The ground-state spin of Fe₇ as a sulfide-bridged trigonal prism with one end capped

Sites 1, 2, 3, 4 are Fe³⁺ (s = 5/2); sites 5, 6, 7 are Fe²⁺ (s = 2). H = Σ J Sᵢ·Sⱼ over 12 bonds (model values, cm⁻¹):
J = 250 on 2–3, 2–4, 3–4
J = 200 on 1–2, 1–3, 1–4
J = 100 on 2–5, 3–6, 4–7
J = 50 on 5–6, 5–7, 6–7
Without diagonalizing, which total spin from 0 to 16 has the least energy E(S)? M is the total Sᶻ.

Bounds are rounded outwards (lower ones down, upper ones up). Differences and the percentage come from the printed bounds.

Lieb–Mattis fails on the loop 1–2–3–1, with its 3 antiferromagnetic bonds. A best collinear state turns 3, 4, 5 down and frustrates 1–2, 3–4, 6–7, for an energy −10537.5 + 2×3012.5 = −4512.5 and |M| = 2.

S(A) sums the spins on the sites A, and a ⊗ b → c gives the sizes of two spins and of their sum. In a coupled state Sᵢ acts as gᵢS(A) (projection theorem), with g = 1 at first. Joining A to B adds the energy K times the product S(A)·S(B), where K = Σ J gᵢgⱼ over the bonds between them:
  Align S(1,7) to 9/2: g = 4/9 for s = 2 and 5/9 for s = 5/2.
  Align S(2,6) to 9/2: g = 4/9 for s = 2 and 5/9 for s = 5/2.
  Align S(3,5) to 9/2: g = 4/9 for s = 2 and 5/9 for s = 5/2.
  S(2,6) with S(3,5), 9/2 ⊗ 9/2 → 0: product (0 − 24.75 − 24.75)/2 = −24.75, K = 250×(5/9)×(5/9) + 2×100×(4/9)×(5/9) + 50×(4/9)×(4/9) = 11050/81, energy −60775/18.
  S(1,7) with S₄, 9/2 ⊗ 5/2 → 2: product (6 − 24.75 − 8.75)/2 = −13.75, K = 200×(5/9) + 100×(4/9) = 1400/9, energy −19250/9.
So min E ≤ −60775/18 − 19250/9 = −99275/18, with S = 2 carried by S(1,4,7). A matrix-product state certifies E(1) ≤ −5720.9. Any sector with a lower bound above that is out.

Split H − 400M into solvable pieces, whose minima add up to a lower bound. M′ is a piece's own M:
  100 S₂·S₅ − 150M′ is least at 5/2 ⊗ 2 → 1/2: 100×(−7) − 150×(1/2) = −775; likewise S₃·S₆ and S₄·S₇
  25 S(2,3,4)² is least at spin 1/2: 25×0.75 = 18.75
  25 S(5,6,7)² − 250M′ is least at spin 4: 25×20 − 250×4 = −500
  100 S(1,2,3,4)² − 250M′ is least at spin 1: 100×2 − 250×1 = −50
Bonds in several pieces get their full J: 200 + 50 = 250 on 2–3 (and bonds equivalent by symmetry). The pieces' fields total 250 on 1; 250 + 150 = 400 on 2…7. The field missing on single spins costs at most 150×(5/2) = 375. Subtract the squares' s(s+1) terms, 4606.25. The sum is −3×775 + 18.75 − 500 − 50 − 375 − 4606.25 = −7837.5, so at M = S, E(S) ≥ −7837.5 + 400S. That reaches −5720.9 at S ≈ 5.29, and excludes S ≥ 6.

A moment bound minimizes ⟨H⟩ requiring only ⟨O†O⟩ ≥ 0 for spin polynomials O of a given degree (at degree 3, scalars and vectors on connected sites), and that S² acts as S(S+1) in the moments used. Optimality adds two facts about a sector's lowest state: ⟨[H, Sᵢ·Sⱼ×Sₖ]⟩ = 0, and ⟨[O, [H, O]]⟩ ≥ 0 for O = Σ c Sᵢ·Sⱼ. Certified bounds on E(S) (costs are for S = 1), with a dash where one wasn't run:
S | multiplets | degree 1 (6 moments, <0.1 s) ≥ | degree 2 (56, 0.1 s) ≥ | + optimality (56, 0.5 s) ≥ | + degree 3 (286, 0.5 s) ≥ | trial ≤
0 | 381 | −6467.3 | −5769.0 | −5741.5 | −5657.5 | −5637.1
1 | 1090 | −6563.0 | −5830.6 | −5809.1 | −5737.6 | −5720.9
2 | 1650 | −6532.6 | −5806.5 | −5793.8 | −5735.1 | −5717.0
3 | 1995 | −6418.2 | −5687.2 | – | – | –
4 | 2105 | −6218.6 | −5460.7 | – | – | –
5 | 2004 | −5929.2 | −5139.8 | – | – | –
The spins not listed are already excluded.

Degree 1 removes none; degree 2 removes S = 3, 4 and 5; optimality removes none; degree 3 removes S = 0. E(1) is enclosed to 16.7 cm⁻¹ (0.29% of 5720.9). The bounds don't decide between S = 1 and 2. The trial energy for S = 2 is 3.9 cm⁻¹ above that for 1, and E(2) is enclosed to 18.1.

Uncertified mean ⟨Sᶻᵢ⟩ at M = S = 1 in the last relaxation (trial state in brackets): 1.55 (1.56) on {1}, −0.39 (−0.38) on {2,3,4}, 0.21 (0.20) on {5,6,7}. Over all sites they add up to M, apart from rounding.